Weighted clusters for the spin-1 bilinear-biquadratic model on the rhombohedral lattice, J = (−0.3, −1), b = 4

Spins 1 sit on the infinite rhombohedral lattice (triangular layers in ABC stacking). Its 3D cell has one site (A), and A(1,−1,0) is A shifted by (1,−1,0) cells. Each cell's six bonds form two symmetry classes:
class 1, J₁ = −0.3: A–A(1,−1,0), A–A(1,0,1), A–A(0,1,1) (in a layer, making sheets)
class 2, J₂ = −1: A–A(1,0,0), A–A(0,1,0), A–A(0,0,1) (between layers, making a connected net)
H = Σ J [Sᵢ·Sⱼ + b (Sᵢ·Sⱼ)²] counts each bond once, with b = 4 and ħ = 1. Bound the ground-state energy per site, e.

Bounds are rounded outwards (lower ones down, upper ones up), and a tiny safety margin can shift even round values. Gaps and percentages come from the printed numbers.

Let c₁, c₂ be the means of ⟨S·S⟩ over each class and q₁, q₂ those of ⟨(S·S)²⟩ over each class. Then e = −0.9 c₁ − 3c₂ − 3.6 q₁ − 12q₂. One bond has S·S = −2, −1, 1 at total spin 0, 1, 2, with levels −4.2, −0.9, −1.5 in class 1; −14, −3, −5 in class 2. Term by term, e ≥ −3 × 4.2 − 3 × 14 = −54.6000.

Any state bounds e from above. These repeat a unit along the given cell vectors, perhaps with commuting or disjoint gates on top, so that interval arithmetic can evaluate them on the infinite lattice.
optimized unit | repeated by | e ≤
one unentangled spin | (1,0,0) (0,1,0) (0,0,1) | −31.2 + 10⁻⁶
one 10-site cluster | (2,−1,−1) (1,0,2) (0,2,0) | −31.7655
one 9-site cluster joined by three 3-site gates | (2,−1,0) (1,2,1) (1,0,2) | −32.0096

For Anderson's cluster bound, spread one cell's total couplings, −0.9 for c₁, −3 for c₂, −3.6 for q₁ and −12 for q₂, over the matching terms in a cluster, to make an operator W. Averaged over its symmetry copies, ⟨W⟩ = e in the ground state, so e ≥ λ for its lowest eigenvalue λ. The weights can be tuned, and other terms added with weights that cancel over equivalent places, since neither changes that average. These are six of 45 clusters tried with tuned weights, each the best trade-off of bound and simplicity in its size range, except V, picked as a weaker contrast:
I, a tetrahedron: A, A(1,0,0), A(0,1,0), A(0,0,−1)
II, a triangle with two of its 22 neighbours: A, A(1,0,0), A(0,0,−1), A(0,1,0), A(0,−1,0)
III, a triangle with four of its 22 neighbours: A, A(1,0,0), A(0,0,−1), A(0,1,0), A(0,−1,0), A(1,−1,0), A(0,−1,−1)
IV, A with seven of its twelve neighbours: A, A(−1,1,0), A(−1,0,−1), A(0,1,1), A(−1,0,0), A(0,1,0), A(0,0,1), A(0,0,−1)
V, a tetrahedron with three of its 24 neighbours and one further site: A, A(1,0,0), A(0,1,0), A(0,0,−1), A(1,1,0), A(1,0,−1), A(0,1,−1), A(1,1,−1)
VI, A with nine of its twelve neighbours: A, A(−1,1,0), A(−1,0,−1), A(0,1,1), A(−1,0,0), A(0,1,0), A(0,0,1), A(0,0,−1), A(1,0,0), A(0,−1,0)

The table has certified lower bounds on e, with the number of free weights in brackets. The gap is from a row's best bound to the best trial state's energy, relative to 11.2096, that state's depth below the infinite-temperature energy −20.8.
cluster | sites | bonds by class | equal weights | tuned weights | added pair terms | added four-site terms | gap | seconds
I | 4 | 3+3 | −39.0001 | none free | none free | none free | 62% | <0.1
II | 5 | 3+4 | −36.7801 | −36.3388 (6) | none free | −36.3388 (7) | 39% | 0.2
III | 7 | 6+8 | −35.9494 | −34.9692 (14) | none free | −34.9687 (22) | 26% | 1
IV | 8 | 7+10 | −36.1526 | −34.8588 (14) | −34.8563 (18) | −34.8563 (46) | 25% | 43
V | 8 | 6+12 | −35.6765 | −35.5957 (2) | none free | none free | 32% | 0.5
VI | 10 | 11+12 | −35.2660 | −33.8702 (20) | −33.8702 (36) | not run | 17% | 41
On VI, tuned weights close 43% of the gap from −35.2660 and added pair terms none. The 7 sites of III beat the 8 of V by 0.627.

Number the sites of IV from 1 to 8. Each row's terms share its weight evenly.
for | terms | equal weight | mean in a ground state of that W | tuned weight
c₁ | 1–2 | −9/70 | −0.077 | 0.85
c₁ | 1–3, 1–4 | −9/35 | −0.028 | −3
c₁ | 2–3, 2–4 | −9/35 | −0.134 | −0.57
c₁ | 5–7, 6–8 | −9/35 | −0.225 | 1.82
c₂ | 1–5, 1–6 | −0.6 | −0.463 | −2.35
c₂ | 1–7, 1–8 | −0.6 | −0.471 | −2.92
c₂ | 2–5, 2–6 | −0.6 | −0.718 | −0.95
c₂ | 3–5, 4–6 | −0.6 | −0.602 | 1.7
c₂ | 3–8, 4–7 | −0.6 | −1.105 | 1.52
q₁ | 1–2 | −18/35 | 2.038 | −0.12
q₁ | 1–3, 1–4 | −36/35 | 1.957 | −5.26
q₁ | 2–3, 2–4 | −36/35 | 2.007 | −0.15
q₁ | 5–7, 6–8 | −36/35 | 2.066 | 1.93
q₂ | 1–5, 1–6 | −2.4 | 2.376 | −6.78
q₂ | 1–7, 1–8 | −2.4 | 2.361 | −7.25
q₂ | 2–5, 2–6 | −2.4 | 2.649 | −0.9
q₂ | 3–5, 4–6 | −2.4 | 2.482 | 1.53
q₂ | 3–8, 4–7 | −2.4 | 3.059 | 1.4
Equal weights let q₂ be 2.361 on 1–7 but 3.059 on the equivalent 3–8. Tuning gives these two terms the weights −3.6 and 0.70, and both means become 2.388 in a mixture of the tuned W's lowest states. For total Sᶻ = 0, 1, 2, 3, 4, W's lowest levels are −34.8603, −34.8603, −34.8603, −34.5929, −34.0120, and no other sector goes below the least of them. With these rounded weights, interval Cholesky factorization proves W ≥ −34.8603, so e ≥ −34.8603. The table's −34.8588 comes from a separate certificate, with the weights tuned to seven decimals.

The best lower bound is the table's entry for VI with tuned weights, whose certificate isn't printed. So −33.8702 ≤ e ≤ −32.0096, which is 0.8096 to 2.6702 below the unentangled state's −31.2.
uncertified mean | optimum of cluster VI | best trial state | difference × coefficient in e
c₁ | −0.1396 | −0.0182 | −0.1093
c₂ | −0.2635 | −0.1619 | −0.3048
q₁ | 2.1396 | 1.9723 | 0.6023
q₂ | 2.2570 | 2.1176 | 1.6728
The last column adds up to 1.8610, which differs from cluster VI's gap of 1.8606 as its optimum's means are only approximate.

Retuning cluster IV, without added terms, at other values of b gives these bounds, beside its uncertified means:
b | e ≥ | c₁ | c₂ | q₁ | q₂
1 | −7.8001 | 0.21 | 0.21 | 1.79 | 1.79
2 | −16.7781 | −0.18 | −0.36 | 2.18 | 2.35
3 | −25.8094 | −0.14 | −0.40 | 2.13 | 2.38
5 | −43.9167 | −0.08 | −0.44 | 2.08 | 2.40
6 | −52.9795 | −0.07 | −0.45 | 2.07 | 2.40
8 | −71.1133 | −0.05 | −0.46 | 2.05 | 2.41
Used as a trial state at another b, the original ground state has energy e + (−0.9 q₁ − 3q₂)(b − 4), which can't be below that row's bound. Since e ≤ −32.0096, b = 8 gives 0.9 q₁ + 3q₂ ≤ (−71.1133 + 32.0096)/(−4) ≤ 9.776 and b = 1 gives 0.9 q₁ + 3q₂ ≥ (−7.8001 + 32.0096)/3 ≥ 8.069.